The ground-state spin of spins 1 on a polyhedron of 7 quadrilaterals and 2 pentagons

All 12 sites have spin s = 1. H = Σ J Sᵢ·Sⱼ over 19 bonds:
J = 1 on the path 1–2–…–12, 1–6, 1–10, 2–11, 3–6, 4–12, 5–8, 7–10, 9–12
Without diagonalizing, which total spin from 0 to 12 has the least energy E(S)? M is the total Sᶻ.

Bounds are rounded outwards (lower ones down, upper ones up). Differences and the percentage come from the printed bounds.

Lieb–Mattis fails on the loop 2–3–4–12–11–2, with its 5 antiferromagnetic bonds. A best collinear state turns 2, 4, 6, 8, 10, 12 down and frustrates 4–12, for an energy −19 + 2×1 = −17 and |M| = 0.

S(A) sums the spins on the sites A, and a ⊗ b → c gives the sizes of two spins and of their sum. In a coupled state Sᵢ acts as gᵢS(A) (projection theorem), with g = 1 at first. Joining A to B adds the energy K times the product S(A)·S(B), where K = Σ J gᵢgⱼ over the bonds between them:
  Align S(1,7) to 2: g = 1/2.
  Align S(2,8,10) to 3: g = 1/3.
  Align S(3,5) to 2: g = 1/2.
  Align S(9,11) to 2: g = 1/2.
  S(3,5) with S₄, 2 ⊗ 1 → 1: product (2 − 6 − 2)/2 = −3, K = 2×1×(1/2) = 1, energy −3; g scales by (6 − 3)/2 = 3/2 and −1/2.
  S(9,11) with S₁₂, 2 ⊗ 1 → 1: product (2 − 6 − 2)/2 = −3, K = 2×1×(1/2) = 1, energy −3; g scales by (6 − 3)/2 = 3/2 and −1/2.
  S(1,7) with S(3,4,5), 2 ⊗ 1 → 3: product (12 − 6 − 2)/2 = 2, K = 0, energy 0; g scales by (6 + 2)/12 = 2/3 and 1/3.
  S(2,8,10) with S(9,11,12), 3 ⊗ 1 → 2: product (6 − 12 − 2)/2 = −4, K = 4×1×(1/3)×(3/4) = 1, energy −4; g scales by (12 − 4)/6 = 4/3 and −1/3.
  S(2,8…12) with S₆, 2 ⊗ 1 → 3: product (12 − 6 − 2)/2 = 2, K = 0, energy 0; g scales by (6 + 2)/12 = 2/3 and 1/3.
  S(1,3,4,5,7) with S(2,6,8…12), 3 ⊗ 3 → 0: product (0 − 12 − 12)/2 = −12, K = 4×1×(8/27)×(1/3) + 2×1×(1/3)×(1/3) + 2×1×(1/4)×(8/27) + 2×1×(1/4)×(1/3) + 1×(−1/6)×(1/9) = 74/81, energy −296/27.
So min E ≤ −2×3 − 4 − 296/27 = −566/27, with S = 0. A matrix-product state certifies E(0) ≤ −22.225. Any sector with a lower bound above that is out.

Split H − 4M into solvable pieces, whose minima add up to a lower bound. M′ is a piece's own M:
  S₁·S₂ − 2M′ is least at 1 ⊗ 1 → 1: −1 − 2×1 = −3; likewise S₇·S₈
  S₄·S₁₂ − 2M′ is least at 1 ⊗ 1 → 1: −1 − 2×1 = −3
  S₂·S(3,11) − 2M′ is least at 1 ⊗ 2 → 1: −3 − 2×1 = −5; likewise S₈·S(5,9)
  S(1,7)·S(6,10) − 2M′ is least at 2 ⊗ 2 → 1: −5 − 2×1 = −7
  S(3,5)·S(4,6) − 2M′ is least at 2 ⊗ 2 → 1: −5 − 2×1 = −7; likewise S(9,11)·S(10,12)
The pieces' fields total 2×2 = 4 on every site. The sum is −2×3 − 3 − 2×5 − 7 − 2×7 = −40, so at M = S, E(S) ≥ −40 + 4S. That reaches −22.225 at S ≈ 4.44, and excludes S ≥ 5.

A moment bound minimizes ⟨H⟩ requiring only ⟨O†O⟩ ≥ 0 for spin polynomials O of a given degree (at degree 3, scalars and vectors on connected sites), and that S² acts as S(S+1) in the moments used. Optimality adds two facts about a sector's lowest state: ⟨[H, Sᵢ·Sⱼ×Sₖ]⟩ = 0, and ⟨[O, [H, O]]⟩ ≥ 0 for O = Σ c Sᵢ·Sⱼ. Certified bounds on E(S) (costs are for S = 0), with a dash where one wasn't run:
S | multiplets | degree 1 (23 moments, <0.1 s) ≥ | degree 2 (630, 0.7 s) ≥ | + optimality (630, 0.8 s) ≥ | + degree 3 (3338, 17 s) ≥ | trial ≤
0 | 4213 | −34.041 | −22.510 | −22.458 | −22.266 | −22.225
1 | 11,298 | −34.232 | −22.322 | −22.240 | −22.016 | −21.920
2 | 15,026 | −33.260 | −21.345 | – | – | –
3 | 14,938 | −31.800 | −19.831 | – | – | –
4 | 12,078 | −29.852 | −17.757 | – | – | –
The spins not listed are already excluded.

Degree 1 removes none; degree 2 removes S = 2, 3 and 4; optimality removes none; degree 3 removes S = 1. E(0) is enclosed to 0.041 (0.18% of 22.225). So the ground state has S = 0, as the collinear state suggests. The lowest level of another spin lies between −22.016 + 22.225 = 0.209 and −21.92 + 22.266 = 0.346 higher. In H − hM, no higher spin crosses before h = 0.209.

Uncertified, symmetrized ⟨Sᵢ·Sⱼ⟩ at S = 0 in the last relaxation (trial state in brackets), for one bond of each symmetry class: −1.35 (−1.35) on 1–2, −1.20 (−1.20) on 1–6, −1.14 (−1.14) on 2–3, −1.44 (−1.44) on 3–4, −1.16 (−1.16) on 3–6, 0.21 (0.25) on 4–12.